Six-state clock model on the checkerboard lattice, with J₁, J₂ and J₃

The infinite checkerboard lattice consists of the integer points (x, y) with x + y odd, with metric R² = x² + y². Only symmetries that also keep the grid of points with x and y both even count. Each site has an angle φ that is a multiple of 60°, and H = Σ 2J cos(φᵢ − φⱼ), counting each pair once, with couplings labelled by symmetry class.

class | R² | example | pairs per site
1 | 2 | (1,0) to (0,1) | 2
2 | 4 | (−1,0) to (1,0) | 1
3 | 8 | (−1,0) to (1,2) | 2

Bound the ground-state energy per site, E₀, for (J₁, J₂, J₃) = (−3, 1, 1), (4, 3, −3), (6, 3, 5), (−5, −4, 2) and (6, −1, 3).

With spatial averages C = ⟨2cos(φᵢ − φⱼ)⟩, the energy per site is E = 2J₁C₁ + J₂C₂ + 2J₃C₃. An inequality that holds in every state of a small cluster can be averaged over all the cluster's symmetry images. That makes it a linear constraint on these moments in any configuration, periodic or not. Below, a, b, c, … are the values on a cluster's sites, in order, and brackets give the classes of their pairs. Each step adds a constraint that the last optimum violates, and minimizes E again. The steps were picked from a wider search, with the final certificate known.

For (−3, 1, 1), E = −6C₁ + C₂ + 2C₃. Term by term, E ≥ −18 at the moments (C₁, C₂, C₃) = (2, −2, −2).
On the straight row a (0,−1), b (1,0), c (2,1) [ab, bc in class 1; ac in 3], with [ab] for 2cos(a − b), −3[ab] + 2[ac] − 3[bc] ≥ −8 in all 6³ states, so L₁ = 4 − 3C₁ + C₃ ≥ 0. It was −4 at the last optimum; now linear programming gives E ≥ −10 at (2, −2, 2).
On the right triangle a (−1,0), b (1,0), c (0,1) [ac, bc in 1; ab in 2], 2[ab] − 3[ac] − 3[bc] ≥ −8 in all 6³ states, so L₂ = 4 − 3C₁ + C₂ ≥ 0. It was −4, but (2/3, −2, −2) still reaches −10.
On the sites of L₁, −[ab] + 2[ac] − [bc] ≥ −4 in all 6³ states, so L₃ = 2 − C₁ + C₃ ≥ 0. It was −2/3; now E ≥ −9 at (1, −1, −1).
On the square a (0,−1), b (−1,0), c (1,0), d (0,1) [ab, ac, bd, cd in 1; ad, bc in 2], −[ab] − [ac] + [ad] + [bc] − [bd] − [cd] ≥ −4 in all 6⁴ states, so L₄ = 2 − 2C₁ + C₂ ≥ 0. It was −1; now E ≥ −8 at (1, 0, −1).
On a (0,−1), b (2,−1), c (−1,0), d (1,0), e (3,0), f (0,1), g (2,1), add these lines, whose means follow the arrows:
  −([ac] + [be] + [cf] + [eg]) − 3([ad] + [bd] + [df] + [dg]) → −16C₁
  [af] + [bg] + [cd] + [de] → 4C₂
  2([ag] + [bf]) → 4C₃
Over 6⁷ states the least sum is −18, so L₅ = 9 − 8C₁ + 2C₂ + 2C₃ ≥ 0. It was −1; now E ≥ −15/2 at (1, 1/2, −1).
The certificate is E + 15/2 = (1/2)L₁ + (1/2)L₃ + (1/2)L₅, in which no term is negative. From above, a search of periodic cells suggests φ = 300° where y ≡ 0 mod 6; φ = 240° for 1; φ = 180° for 2; φ = 120° for 3; φ = 60° for 4; otherwise φ = 0° (6-site cell). Per cell 2cos(φᵢ − φⱼ) sums to 12 over 12, 3 over 6 and −12 over 12 pairs, which matches the optimum, so E₀ = −15/2.
Relative to the ordering energy (a uniformly random configuration’s energy minus this one’s), 15/2, the gap went 140%, 33%, 33%, 20%, 6.7%, 0, and dropping one constraint reopens it to 6.7% (L₁), 4.4% (L₃) or 6.7% (L₅). For general couplings the multipliers are (−2J₁ − 3J₂ − 2J₃)/2 on L₁, (2J₁ + J₂ + 6J₃)/2 on L₃ and J₂/2 on L₅. Varying J₂ alone, the proof holds for 0 ≤ J₂ ≤ 4/3. Below 0 the structure is beaten by φ = 0° everywhere, with moments (2, 2, 2).

For (4, 3, −3), E = 8C₁ + 3C₂ − 6C₃. With L₁ to L₅, E ≥ −34 at (−2, −2, 2).
On the sites of L₂, 2[ab] + 3[ac] + 3[bc] ≥ −8 in all 6³ states, so L₆ = 4 + 3C₁ + C₂ ≥ 0. It was −4; now E ≥ −70/3 at (−2/3, −2, 2).
On the sites of L₂, 2[ab] + [ac] + [bc] ≥ −4 in all 6³ states, so L₇ = 2 + C₁ + C₂ ≥ 0. It was −2/3; now E ≥ −23 at (−1, −1, 2).
On the sites of L₄, [ab] + [ac] + [ad] + [bc] + [bd] + [cd] ≥ −4 in all 6⁴ states, so L₈ = 2 + 2C₁ + C₂ ≥ 0. It was −1; now E ≥ −22 at (−2, 2, 2).
The certificate is E + 22 = 3L₈ + 2(2 + C₁) + 6(2 − C₃). Take φ = 180° where x ≡ 1 mod 2; otherwise φ = 0° (2-site cell). Per cell 2cos(φᵢ − φⱼ) sums to −8 over 4, 4 over 2 and 8 over 4 pairs, which matches the optimum, so E₀ = −22.
Relative to the ordering energy, 22, the gap went 55%, 6.1%, 4.5%, 0, and dropping one constraint reopens it to 4.5% (L₈). As C₂ = 2 + L₈ − 2(2 + C₁), and C₂ ≤ 2 always, any configuration within ε of E₀ has 2 − ε ≤ C₂ ≤ 2.

For (6, 3, 5), E = 12C₁ + 3C₂ + 10C₃. With L₁ to L₈, E ≥ −38 at (−2, 2, −2).
On the sites of L₁, [ab] + 2[ac] + [bc] ≥ −4 in all 6³ states, so L₉ = 2 + C₁ + C₃ ≥ 0. It was −2; now E ≥ −26 at (0, −2, −2).
The certificate is E + 26 = 3L₈ + 6L₉ + 4(2 + C₃). Take φ = 240° at (0,1), (2,1); φ = 180° at (1,0), (1,2); φ = 60° at (0,3), (2,3); otherwise φ = 0°, with periods (4,0), (0,4) (8-site 2×2 cell). Per cell 2cos(φᵢ − φⱼ) sums to 0 over 16, −16 over 8 and −32 over 16 pairs, which matches the optimum, so E₀ = −26.
Relative to the ordering energy, 26, the gap went 46%, 0, and dropping one constraint reopens it to 46% (L₉). Dropping just L₈ costs nothing. The simpler choice of φ = 300° where y ≡ 0 mod 3; φ = 180° for 1; otherwise φ = 60° (6-site cell) has moments (−1, 1/2, −1), so the certificate's nonzero terms are L₈ = 1/2 and 2 + C₃ = 1, and it lies 3·(1/2) + 4·1 = 11/2 above the lower bound.

For (−5, −4, 2), E = −10C₁ − 4C₂ + 4C₃. With L₁ to L₉, E ≥ −22 at (1, 2, −1).
On a (−1,0), b (1,0), c (−2,1), d (0,1), e (2,1), f (−1,2), g (1,2), add:
  −([ac] + [be] + [cf] + [eg]) − 2([ad] + [bd] + [df] + [dg]) → −12C₁
  −2([ab] + [fg]) → −4C₂
  3([ag] + [bf]) → 6C₃
  [cd] + [de] − ([af] + [bg]) → 0, in a further class 2′, with R² = 4
Over 6⁷ states the least sum is −20, so L₁₀ = 10 − 6C₁ − 2C₂ + 3C₃ ≥ 0. It was −3; now E ≥ −20 at (2, 2, 2).
The certificate is E + 20 = (4/3)L₁₀ + 2(2 − C₁) + (4/3)(2 − C₂). Take φ = 0° everywhere. Per cell 2cos(φᵢ − φⱼ) sums to 8 over 4, 4 over 2 and 8 over 4 pairs, which matches the optimum, so E₀ = −20.
Relative to the ordering energy, 20, the gap went 10%, 0, and dropping one constraint reopens it to 10% (L₁₀). For general couplings the multipliers are 2J₃/3 on L₁₀, −2J₁ − 4J₃ on (2 − C₁) and (−3J₂ − 4J₃)/3 on (2 − C₂). Varying J₂ alone, the proof holds for J₂ ≤ −8/3.

For (6, −1, 3), E = 12C₁ − C₂ + 6C₃. With L₁ to L₁₀, E ≥ −26 at (−2, 2, 0).
On the sites of L₁, 3[ab] + 2[ac] + 3[bc] ≥ −8 in all 6³ states, so L₁₁ = 4 + 3C₁ + C₃ ≥ 0. It was −2; now E ≥ −20 at (−1, 2, −1).
On the sites of L₁₀, add:
  2([ad] + [bd] + [df] + [dg]) + [ac] + [be] + [cf] + [eg] → 12C₁
  −2([ab] + [fg]) → −4C₂
  3([ag] + [bf]) → 6C₃
  [cd] + [de] − ([af] + [bg]) → 0, in class 2′
Over 6⁷ states the least sum is −20, so L₁₂ = 10 + 6C₁ − 2C₂ + 3C₃ ≥ 0. It was −3; now E ≥ −37/2 at (−1, 1/2, −1).
The certificate is E + 37/2 = (9/4)L₉ + (9/4)L₁₁ + (1/2)L₁₂. Take φ = 300° where y ≡ 0 mod 3; φ = 180° for 1; otherwise φ = 60° (6-site cell). Per cell 2cos(φᵢ − φⱼ) sums to −12 over 12, 3 over 6 and −12 over 12 pairs, which matches the optimum, so E₀ = −37/2.
Relative to the ordering energy, 37/2, the gap went 41%, 8.1%, 0, and dropping one constraint reopens it to 8.1% (L₉), 3.5% (L₁₁) or 8.1% (L₁₂). The simpler choice of φ = 180° where x ≡ 1 mod 2; otherwise φ = 0° (2-site cell) has moments (−2, 2, 2), so the certificate's nonzero term is L₉ = 2, and it lies (9/4)·2 = 9/2 above the lower bound.

The searches whose results were kept took 0.4 s.